The anatomy of a DQG certificate for H₂PF, (10e, 8o)

The model geometry is Cs, with these bond lengths in Å: P–F 1.62; each P–H 1.44. Angles: H1–P–H2 91°, H1–P–F 98°. H is the Coulomb Hamiltonian of 10 electrons in the 8 natural orbitals of a ¹A′ CASSCF/cc-pVDZ solution, with 8 inner orbitals (6 a′, 2 a″) kept full. This finite model is defined by its integrals in double precision, and its lower bounds say nothing about the continuum.

Orbitals (Cs labels; main atomic weights; outer means beyond the valence shells):
1 (a′): on P; P 3s 62%, P 3p 30%
2 (a′): F 2s
3 (a′), 4 (a″): F 2p
5 (a′): σ(P–F); F 2p 75%, P 3p 19%
6 (a′): σ*(P–F); P 3p 43%, F 2p 13%, non-valence 31%
7 (a″), 8 (a′): outer F p

The determinant Φ with occupations |22222000⟩ lies at −441.3402 hartree. E is H's lowest singlet eigenvalue, in millihartree (mEh) from there, and −E will be called the correlation energy. Which spin and symmetry blocks of the D, Q and G conditions carry the lower bound, and which squares hold its slack?

Energy bounds are rounded outwards (lower ones down, upper ones up). The gaps and percentages that follow come from the printed numbers, except the channels' shares in Φ and Ψ, which are rounded to add up to 100%.

⟨H⟩ is linear in the one- and two-electron density matrices (the moments), so its minimum under conditions that every state obeys is a lower bound, here certified in interval arithmetic. The minimizing moments are called the optimum. With annihilators a, occupations n = a†a and their total N, ⟨B†B⟩ ≥ 0 for any linear combination B of monomials aa (D), a†a† (Q) or a†a (G). For aaa (T1) or a†aa (T2), the three-electron terms cancel in ⟨B†B + BB†⟩ ≥ 0. T2′ is ⟨B†B + CC†⟩ ≥ 0, where C is of type a†aa and B adds single annihilators to it. The moments are spin-invariant, and obey the sum rules ⟨X(N − 10)⟩ = ⟨XS_z⟩ = 0 for X = 1 or a†a. So the 10 electrons form 15 singlet and 30 triplet pairs, and the 6 holes 6 and 9. The singlet operators are P(p,q) = (a_p↑a_q↓ + a_q↑a_p↓)/√2, P(p,p) = a_p↑a_p↓ and C(p,q) = (a†_p↑a_q↑ + a†_p↓a_q↓)/√2, and the triplets are represented by R(p,q) = a_p↑a_q↑ and M(p,q) = a†_p↑a_q↓. Each condition thus splits into a singlet and a triplet channel, which are matrices with a row for each operator.

Full CI (616 ¹A′ functions) gives a state Ψ with the leading weights |22222000⟩ 0.972, |22220200⟩ 0.0057, |22211110⟩ 0.0057, |22121101⟩ 0.0053, |22112011⟩ 0.0046, |22202020⟩ 0.0027 and occupations 2.000, 1.999, 1.984, 1.983, 1.977, 0.024, 0.017, 0.016. Ψ proves E ≤ −98.1275 and is numerically exact, so a lower bound's gap to that is its own slack. DQG gives E ≥ −100.44 in 0.5 s, a gap of 2.3125 mEh, or 2.4% of the correlation energy.

The multipliers found write H − L = Σ w B†B, with L the bound and w ≥ 0 in mEh, up to the sum rules and the spin average. So in Φ the squares add up to −L = 100.44 mEh. These are the largest, with the leading terms of each normalized B (all such details are uncertified).
block | terms of B that annihilate Φ | its other terms | w | ⟨B†B⟩ in Φ | product
G singlet A′ | 0.56 C(3,8) + 0.55 C(4,7) − 0.52 C(5,6) + … | −0.20 C(1,1) − 0.12 C(6,5) + 0.11 C(7,4) + 0.10 C(8,3) + 0.08 C(3,3) + … | 2152 | 0.037 | 79.6
G triplet A′ | 0.60 M(3,8) + 0.60 M(4,7) − 0.41 M(5,6) + … | 0.05 M(6,5) − 0.05 M(7,4) − 0.04 M(8,3) + 0.01 M(6,2) | 1453 | 0.0062 | 9.01
D singlet A′ | 0.61 P(6,6) + 0.56 P(8,8) + 0.55 P(7,7) + … | 0.06 P(5,5) + 0.04 P(3,3) + 0.04 P(4,4) + 0.02 P(2,2) + 0.01 P(1,1) + … | 492 | 0.0068 | 3.35
Q singlet A′ | 0.52 P†(5,5) + 0.44 P†(3,3) + 0.43 P†(4,4) + … | 0.05 P†(6,6) + 0.03 P†(7,7) + 0.03 P†(8,8) | 594 | 0.0041 | 2.44
That is 94% of the sum.

In Ψ they add up to the gap, and the bound would be exact if every B annihilated Ψ. These are the largest there.
block | terms of B that annihilate Φ | its other terms | w | ⟨B†B⟩ in Ψ | product
G singlet A′ | 0.56 C(3,8) + 0.55 C(4,7) − 0.52 C(5,6) + … | −0.20 C(1,1) − 0.12 C(6,5) + 0.11 C(7,4) + 0.10 C(8,3) + 0.08 C(3,3) + … | 2152 | 0.00022 | 0.473
G singlet A′ | 0.75 C(5,6) + 0.56 C(3,8) + 0.19 C(4,7) + … | 0.03 C(5,5) − 0.01 C(2,2) + … | 716 | 0.00022 | 0.158
G triplet A′ | 0.89 M(2,2) − 0.23 M(2,6) − 0.18 M(5,5) + … | none above 0.01 | 2238 | 0.000057 | 0.128
G singlet A″ | 0.71 C(5,7) − 0.60 C(4,6) + 0.22 C(2,7) + … | 0.01 C(7,2) + … | 657 | 0.00019 | 0.125
That is 38% of the sum.

Each channel's share of those two sums, over all its squares before rounding, and the bound without it:
channel | rows | in Φ | in Ψ | E ≥ without it | factor on the gap
D singlet | 36 | 4% | 2% | −102.66 | ×1.96
D triplet | 28 | < 1% | 3% | −100.47 | ×1.01
Q singlet | 36 | 6% | 15% | −109.06 | ×4.73
Q triplet | 28 | < 1% | 4% | −101.55 | ×1.48
G singlet | 64 | 81% | 63% | −575 | ×206
G triplet | 64 | 9% | 13% | −106.24 | ×3.51

Without the G singlet, the optimum violates G, for example on orbitals 4 [F 2p], 5 [σ(P–F)], 6 [σ*(P–F)] and 7 [outer F p]. Take B₁ = a†₇↑a₄↑, B₂ = a†₅↑a₆↑ and B₃ = a†₅↓a₆↓.
rounded mean of | Ψ | optimum
B₁†B₁ = n₄↑(1−n₇↑) = n₄↑ − n₄↑n₇↑ | 0.991 | 0.935
B₂†B₂ = (1−n₅↑)n₆↑ = n₆↑ − n₅↑n₆↑ | 0.011 | 0.064
B₃†B₃ = (1−n₅↓)n₆↓ = n₆↓ − n₅↓n₆↓ | 0.011 | 0.064
B₁†B₂ = a†₄↑a₇↑a†₅↑a₆↑ = −a†₄↑a†₅↑a₇↑a₆↑ | 0.032 | 0.244
B₁†B₃ = a†₄↑a₇↑a†₅↓a₆↓ = −a†₄↑a†₅↓a₇↑a₆↓ | 0.043 | 0.244
B₂†B₃ = a†₆↑a₅↑a†₅↓a₆↓ = −a†₅↓a†₆↑a₆↓a₅↑ | 0.005 | 0.000
For B = B₁ − 2B₂ − 2B₃, the last column gives ⟨B†B⟩ = 0.935 + 4×0.064 + 4×0.064 − 4×0.244 − 4×0.244 + 8×0.000 = −0.505, against 0.819 in Ψ.

Without the Q singlet, the optimum violates Q, for example on orbitals 5 [σ(P–F)] and 6 [σ*(P–F)]. Take B₁ = a†₆↑a†₆↓ and B₂ = a†₅↑a†₅↓.
rounded mean of | Ψ | optimum
B₁†B₁ = (1−n₆↑)(1−n₆↓) = 1 − n₆↑ − n₆↓ + n₆↑n₆↓ | 0.9821 | 0.9818
B₂†B₂ = (1−n₅↑)(1−n₅↓) = 1 − n₅↑ − n₅↓ + n₅↑n₅↓ | 0.0061 | 0.0053
B₁†B₂ = a₆↓a₆↑a†₅↑a†₅↓ = a†₅↑a†₅↓a₆↓a₆↑ | −0.0762 | −0.0870
In the last column the cross term's size exceeds the Cauchy–Schwarz limit √(0.9818×0.0053) = 0.0721. For B = B₁ + 9B₂, ⟨B†B⟩ = 0.9818 + 81×0.0053 − 18×0.0870 = −0.1549, against 0.1046 in Ψ.

Without the G triplet, the optimum violates G, for example on orbitals 4 [F 2p], 5 [σ(P–F)], 6 [σ*(P–F)] and 7 [outer F p]. Take B₁ = a†₇↑a₄↓, B₂ = a†₆↑a₅↓ and B₃ = a†₅↑a₆↓.
rounded mean of | Ψ | optimum
B₁†B₁ = n₄↓(1−n₇↑) = n₄↓ − n₄↓n₇↑ | 0.9863 | 0.9862
B₂†B₂ = n₅↓(1−n₆↑) = n₅↓ − n₅↓n₆↑ | 0.9823 | 0.9818
B₃†B₃ = (1−n₅↑)n₆↓ = n₆↓ − n₅↑n₆↓ | 0.0062 | 0.0084
B₁†B₂ = a†₄↓a₇↑a†₆↑a₅↓ = −a†₄↓a†₆↑a₇↑a₅↓ | −0.0014 | −0.0021
B₁†B₃ = a†₄↓a₇↑a†₅↑a₆↓ = −a†₄↓a†₅↑a₇↑a₆↓ | −0.0104 | −0.0287
B₂†B₃ = a†₅↓a₆↑a†₅↑a₆↓ = −a†₅↑a†₅↓a₆↓a₆↑ | 0.0762 | 0.0922
For B = B₁ − 2B₂ + 21B₃, the last column gives ⟨B†B⟩ = 0.9862 + 4×0.9818 + 441×0.0084 + 4×0.0021 − 42×0.0287 − 84×0.0922 = −0.3240, against 0.8177 in Ψ.

Without the D singlet, the optimum violates D, for example on orbitals 5 [σ(P–F)] and 6 [σ*(P–F)]. Take B₁ = a₅↓a₅↑ and B₂ = a₆↓a₆↑.
rounded mean of | Ψ | optimum
B₁†B₁ = n₅↑n₅↓ | 0.9827 | 0.9833
B₂†B₂ = n₆↑n₆↓ | 0.0065 | 0.0067
B₁†B₂ = a†₅↑a†₅↓a₆↓a₆↑ | −0.0762 | −0.0850
In the last column the cross term's size exceeds the Cauchy–Schwarz limit √(0.9833×0.0067) = 0.0812. For B = B₁ + 10B₂, ⟨B†B⟩ = 0.9833 + 100×0.0067 − 20×0.0850 = −0.0467, against 0.1087 in Ψ.

Without the Q triplet, the optimum violates Q, for example on orbitals 3, 4 [F 2p] and 7, 8 [outer F p]. Take B₁ = a†₇↑a†₈↑ and B₂ = a†₃↑a†₄↑.
rounded mean of | Ψ | optimum
B₁†B₁ = (1−n₇↑)(1−n₈↑) = 1 − n₇↑ − n₈↑ + n₇↑n₈↑ | 0.9846 | 0.9846
B₂†B₂ = (1−n₃↑)(1−n₄↑) = 1 − n₃↑ − n₄↑ + n₃↑n₄↑ | 0.0010 | 0.0003
B₁†B₂ = a₈↑a₇↑a†₃↑a†₄↑ = a†₃↑a†₄↑a₈↑a₇↑ | 0.0298 | 0.0307
In the last column the cross term's size exceeds the Cauchy–Schwarz limit √(0.9846×0.0003) = 0.0172. For B = B₁ − 22B₂, ⟨B†B⟩ = 0.9846 + 484×0.0003 − 44×0.0307 = −0.2210, against 0.1574 in Ψ.

Dropping a single symmetry block of G gives these lower bounds, and factors on the gap.
symmetry | rows | singlet | triplet
A′ | 40 | −575 (×206) | −106.23 (×3.50)
A″ | 24 | −105.31 (×3.11) | −100.46 (×1.01)

Adding three-index channels to DQG, one at a time:
added | rows | E ≥ | gap closed | seconds
T1 doublet | 168 | −100.019 | 18% | 1.3
T1 quartet | 56 | −100.35 | 3.9% | 0.7
T2′ doublet | 520 | −98.3168 | 92% | 7.0
T2′ quartet | 224 | −99.634 | 35% | 1.3
all four | 968 | −98.3168 | 92% | 9.1